Ground-state phase diagram of the 3-state Potts model on the hyperkagome lattice

The infinite hyperkagome lattice has sites (1,−1,−1), (2,0,−1), (−1,1,−1), (1,0,0), (0,1,0), (−1,2,0), (−1,−1,1), (0,0,1), (2,2,1), (0,−1,2), (2,1,2), (1,2,2), repeated with periods (4,0,0), (0,4,0) and (0,0,4), with metric R² = x² + y² + z². Each site has one of 3 colours s, and H = Σ J δ(sᵢ, sⱼ), counting each pair once, with couplings labelled by symmetry class.

class | R² | example | pairs per site
1 | 2 | (1,0,0) to (0,1,0) | 2
2 | 6 | (2,0,−1) to (0,1,0) | 2
2′ | 6 | (1,0,0) to (−1,−1,1) | 1

Bound the ground-state energy per site, E₀, for all real J₁, J₂ and J₂′.

With spatial averages P = ⟨δ(sᵢ, sⱼ)⟩, the energy per site is E = 2J₁P₁ + 2J₂P₂ + J₂′P₂′. An inequality that holds in every state of a small cluster can be averaged over all the cluster's symmetry images. That makes it a linear constraint on these moments in any configuration, periodic or not. Below, a, b, c, … are the values on a cluster's sites, in order, and brackets give the classes of their pairs.

On the triangle a (1,−1,−1), b (1,0,0), c (0,1,0) [ab, bc in class 1; ac in 2′], weights 1, −1, 1 give ⟨Σ N²⟩ = 3 − 4P₁ + 2P₂′ ≥ 1, or L₁ = 1 − 2P₁ + P₂′ ≥ 0. Here N is the total weight of the sites of one colour, and 3 integers with a given sum have the least Σ N² when as equal as possible.
On the triangle a (2,0,−1), b (1,0,0), c (0,1,0) [ab, bc in 1; ac in 2], weights 1, −1, 1 give ⟨Σ N²⟩ = 3 − 4P₁ + 2P₂ ≥ 1, or L₂ = 1 − 2P₁ + P₂ ≥ 0.
On (1,0,0), (0,1,0), (−1,−1,1) [ab in 1; bc in 2; ac in 2′], weights 1, −1, 1 give ⟨Σ N²⟩ = 3 − 2P₁ − 2P₂ + 2P₂′ ≥ 1, or L₃ = 1 − P₁ − P₂ + P₂′ ≥ 0.
On the sites of L₃, weights −1, 1, 1 give ⟨Σ N²⟩ = 3 − 2P₁ + 2P₂ − 2P₂′ ≥ 1, or L₄ = 1 − P₁ + P₂ − P₂′ ≥ 0.
On the sites of L₃, weights 1, 1, −1 give ⟨Σ N²⟩ = 3 + 2P₁ − 2P₂ − 2P₂′ ≥ 1, or L₅ = 1 + P₁ − P₂ − P₂′ ≥ 0.
On the tetrahedron a (1,0,0), b (0,1,0), c (−1,−1,1), d (0,0,1) [ab, ad, bd, cd in 1; bc in 2; ac in 2′], unit weights give ⟨Σ N²⟩ = 4 + 8P₁ + 2P₂ + 2P₂′ ≥ 4+1+1, or L₆ = −1 + 4P₁ + P₂ + P₂′ ≥ 0.

These, with the obvious P₂ ≥ 0 and P₂′ ≥ 0, enclose a polytope with 7 vertices. As E is linear, its least value at a vertex bounds E₀ from below.

vertex | k with Lₖ = 0 | P₁ | P₂ | P₂′ | E
I | 1, 2, 3, 4, 5 | 1 | 1 | 1 | 2J₁ + 2J₂ + J₂′
II | 2, 4 | 1/2 | 0 | 1/2 | (2J₁ + J₂′)/2
III | 6 | 1/4 | 0 | 0 | J₁/2
IV | 3, 5, 6 | 0 | 1 | 0 | 2J₂
V | 1, 3 | 1/2 | 1/2 | 0 | J₁ + J₂
VI | 1, 2 | 1/2 | 0 | 0 | J₁
VII | 4, 5, 6 | 0 | 0 | 1 | J₂′

Periodic structures realize these:
I: colour 1 everywhere.
II: colour 1 at (3,2,0), (3,3,1), (0,3,2), (2,0,3), (3,1,3), (1,3,3); otherwise colour 2, with periods (4,0,0), (0,4,0), (0,0,4) (12-site cell).
III: colour 1 at (0,1,0), (2,1,2), (1,2,2), (0,3,2); colour 2 at (3,2,0), (3,3,1), (3,1,3), (1,3,3); otherwise colour 3, with periods (4,0,0), (0,4,0), (0,0,4) (12-site cell).
IV: colour 1 at (0,1,0), (3,3,1), (1,2,2), (2,0,3); colour 2 at (3,2,0), (0,0,1), (2,1,2), (1,3,3); otherwise colour 3, with periods (4,0,0), (0,4,0), (0,0,4) (12-site cell).
V: colour 1 at (2,0,−1), (1,0,0), (0,1,0), (−1,2,0), (0,0,1), (2,2,1), (−1,3,1), (0,−1,2), (2,1,2), (1,2,2), (1,−1,3), (−1,1,3); otherwise colour 2, with periods (4,4,0), (4,0,4), (0,4,4) (24-site cell).
VI: colour 1 at (3,2,−4), (2,2,−3), (3,3,−3), (1,0,0), (0,1,0), (0,0,1), (2,1,2), (2,0,3), (3,1,3), (1,2,6), (0,3,6), (1,3,7); colour 2 at (1,2,−2), (0,3,−2), (1,3,−1), (3,2,0), (2,2,1), (3,3,1), (1,0,4), (0,1,4), (0,0,5), (2,1,6), (2,0,7), (3,1,7); otherwise colour 3, with periods (4,0,0), (0,4,0), (0,0,12) (36-site cell).

No structure was found for VII, so the bounds do not meet everywhere. At J₁ = 0, J₂ = 1, J₂′ = −1, for example, VII and II give −1 ≤ E₀ ≤ −1/2, a gap of 20% of the range of the realized vertices' energies, −1/2 to 2. A structure found away from the vertices narrows this gap. A realized vertex is a ground state wherever no adjacent vertex (in brackets) is lower:
I: 2J₁ + 4J₂ + J₂′ ≤ 0 (II), 2J₁ + J₂′ ≤ 0 (IV), J₁ + J₂ + J₂′ ≤ 0 (V), J₁ + 2J₂ + J₂′ ≤ 0 (VI), J₁ + J₂ ≤ 0 (VII).
II: 2J₁ + 4J₂ + J₂′ ≥ 0 (I), J₂′ ≤ 0 (VI), J₂′ ≥ 2J₁ (VII).
III: 4J₂ ≥ J₁ (IV), J₁ ≥ 0 (VI), 2J₂′ ≥ J₁ (VII).
IV: 2J₁ + J₂′ ≥ 0 (I), J₁ ≥ 4J₂ (III), J₁ ≥ J₂ (V), J₂′ ≥ 2J₂ (VII).
V: J₁ + J₂ + J₂′ ≥ 0 (I), J₂ ≥ J₁ (IV), J₂ ≤ 0 (VI).
VI: J₁ + 2J₂ + J₂′ ≥ 0 (I), J₂′ ≥ 0 (II), J₁ ≤ 0 (III), J₂ ≥ 0 (V).

The last table starts from the box in which each moment has its own range, and admits the Lₖ by cluster size. It counts the region's vertices and those that a structure realizes. The searches whose results were kept took 0.2 s.

inequalities | vertices | realized | relative volume
none | 8 | 2 | 2.67
up to 3 sites | 7 | 5 | 1.11
up to 4 sites | 7 | 6 | 1.00